Ground-state bootstrap of coupled anharmonic modes

On the whole of ℝ², with ħ = 1, H = 0.5p_x² + 0.25p_y² + V and
  V = 0.1x⁴ + y² + 0.5y⁴ + 0.1x²y² + 0.5y³.
Bound the ground energy E₀ on both sides.

Bounds, including derived ones, are rounded outwards (lower ones down, upper ones up). Widths, growth factors and percentages come from the printed numbers, and keep two significant digits.

The ground state is invariant under x → −x. The partial derivatives of V are
  V_x = 0.4x³ + 0.2xy²
  V_y = 0.2x²y + 2y³ + 1.5y² + 2y
Stationarity, ⟨[H, O]⟩ = 0, gives
  O = xp_x: ⟨p_x²⟩ = 0.4⟨x⁴⟩ + 0.2⟨x²y²⟩
  O = yp_y: ⟨p_y²⟩ = 0.4⟨x²y²⟩ + 4⟨y⁴⟩ + 3⟨y³⟩ + 4⟨y²⟩
  O = p_y: 0.2⟨x²y⟩ + 2⟨y³⟩ + 1.5⟨y²⟩ + 2⟨y⟩ = 0
So E₀ = ⟨ε⟩, with ε = 0.3x⁴ + 0.3x²y² + 1.5y⁴ + 1.25y³ + 2y².

Every state has ⟨O†O⟩ ≥ 0, and the ground state also has ⟨O†[H, O]⟩ ≥ 0, as O cannot lower its energy. For O = ∂_x + W, with a polynomial W, these are ⟨P⟩ ≥ 0 and ⟨N⟩ ≥ 0, where
  P = xV_x + W² − W_x, N = ½V_xx − 2WV_x + 0.5W_x² + 0.25W_y², and likewise in the other variables, with their own ⟨p²⟩ from above as the first term of P.

From below:
  O = ∂_x + 0.6x: P₁ = 0.4x⁴ + 0.2x²y² + 0.36x² − 0.6
  O = ∂_y + 0.2 + 2.2y + 0.3y²: P₂ = 0.4x²y² + 4.09y⁴ + 4.32y³ + 8.96y² + 0.28y − 2.16
  ε − 0.5P₁ − 0.25P₂ = 0.1x⁴ + 0.1x²y² + 0.4775y⁴ + 0.17y³ − 0.18x² − 0.24y² − 0.07y + 0.84
This equals 0.725 + vᵀGv, where the positive pivots of G's Gaussian elimination show that it is a sum of squares:
  v = (y², x², y, 1), G = [0.4775, 0.05, 0.085, −0.15; 0.05, 0.1, 0, −0.09; 0.085, 0, 0.06, −0.035; −0.15, −0.09, −0.035, 0.115], pivots ≈ 0.48, 0.095, 0.044, 0.0043
Hence E₀ ≥ 0.725.

From above:
  O = ∂_x + 1.2x: N₃ = −0.96x⁴ − 0.48x²y² + 0.6x² + 0.1y² + 0.72
  O = ∂_y + 2.7y: N₄ = −1.08x²y² − 10.8y⁴ − 8.1y³ + 0.1x² − 7.8y² + 1.5y + 2.8225
  −ε − 0.42N₃ − 0.2N₄ + 0.08V_y = 0.1032x⁴ + 0.1176x²y² + 0.66y⁴ + 0.016x²y + 0.53y³ − 0.272x² − 0.362y² − 0.14y − 0.8669
This equals −1.1 + vᵀGv:
  v = (y², x², y, 1), G = [0.66, 0.0588, 0.265, −0.24; 0.0588, 0.1032, 0.008, −0.136; 0.265, 0.008, 0.118, −0.07; −0.24, −0.136, −0.07, 0.2331], pivots ≈ 0.66, 0.098, 0.0091, 0.0045
Hence E₀ ≤ 1.1.

Give weight 1 to x and y and weight 2 to each momentum. Both conditions, for all O up to a total weight, and stationarity, for products of two such O, form a semidefinite program in the moments. Its least and greatest ⟨H⟩ bound E₀, and its duals are checked exactly. The width between the bounds is relative to the zero-point energy, E₀ − min V ≈ 0.878.

constraints | free moments | lower | upper | width | seconds
⟨V⟩ with position moments only | 8 | −0.0001 | none | — | 0.02
weight 2, without ⟨O†[H, O]⟩ ≥ 0 | 7 | 0.749 | none | — | 0.02
weight 2 (8 operators) | 10 | 0.749 | 1.082 | 0.38 | 0.03
weight 3 (16 operators) | 20 | 0.8771 | 0.891 | 0.016 | 0.06
weight 4 (30 operators) | 30 | 0.8781852 | 0.87838 | 2.2×10⁻⁴ | 0.2
weight 5 (50 operators) | 48 | 0.878189542 | 0.87818977 | 2.6×10⁻⁷ | 0.7

Trial states give E₀ ≤ 0.87832 (Hartree product) and E₀ ≤ 0.878189550 (44 oscillator states a variable). The bootstrap's upper bound passes the first at weight 5.

With constraints left out at weight 4, each bound's distance from the opposite end of the best interval, [0.878189542, 0.878189550], grows by the factor in brackets:

restriction | lower | upper
momenta appear in no product | 0.8750 (×730) | 1.081 (×1100)
no product of two momenta | 0.878152 (×8.6) | 0.87839 (×1.1)
⟨O†O⟩ only without momenta | 0.756 (×28000) | 0.907 (×150)
⟨O†[H, O]⟩ ≥ 0 only to weight 3, stationarity kept | 0.87721 (×230) | 0.891 (×67)
no O of weight 4 acts on y | 0.87789 (×69) | 0.8821 (×21)

The same constraints bound other means. The further columns are uncertified.

mean of | certified at weight 4 | a loose optimum at weight 2, without ⟨O†[H, O]⟩ ≥ 0 | Hartree product state
y | [−0.09105, −0.09100] | −0.10 | −0.091
x² | [0.6036, 0.6052] | 0.82 | 0.60
y² | [0.21194, 0.21203] | 0.24 | 0.21
x²y² | [0.12551, 0.12602] | 0.20 | 0.13
x⁴ | [0.99214, 0.99294] | 0.67 | 0.99
p_x² | [0.42204, 0.42230] | 0.31 | 0.42

The covariance of x² and y² is in [−0.00282, −0.00190], so they are anticorrelated. The variance of y is at least 0.203, so the dipole sum rule makes its polarizability at least 8 × 0.203² ≥ 0.329. A Gaussian with variances 0.58 and 0.2, centred at (0, −0.09), gives E₀ ≤ 0.88664, above the best upper bound by 0.96% of the zero-point energy.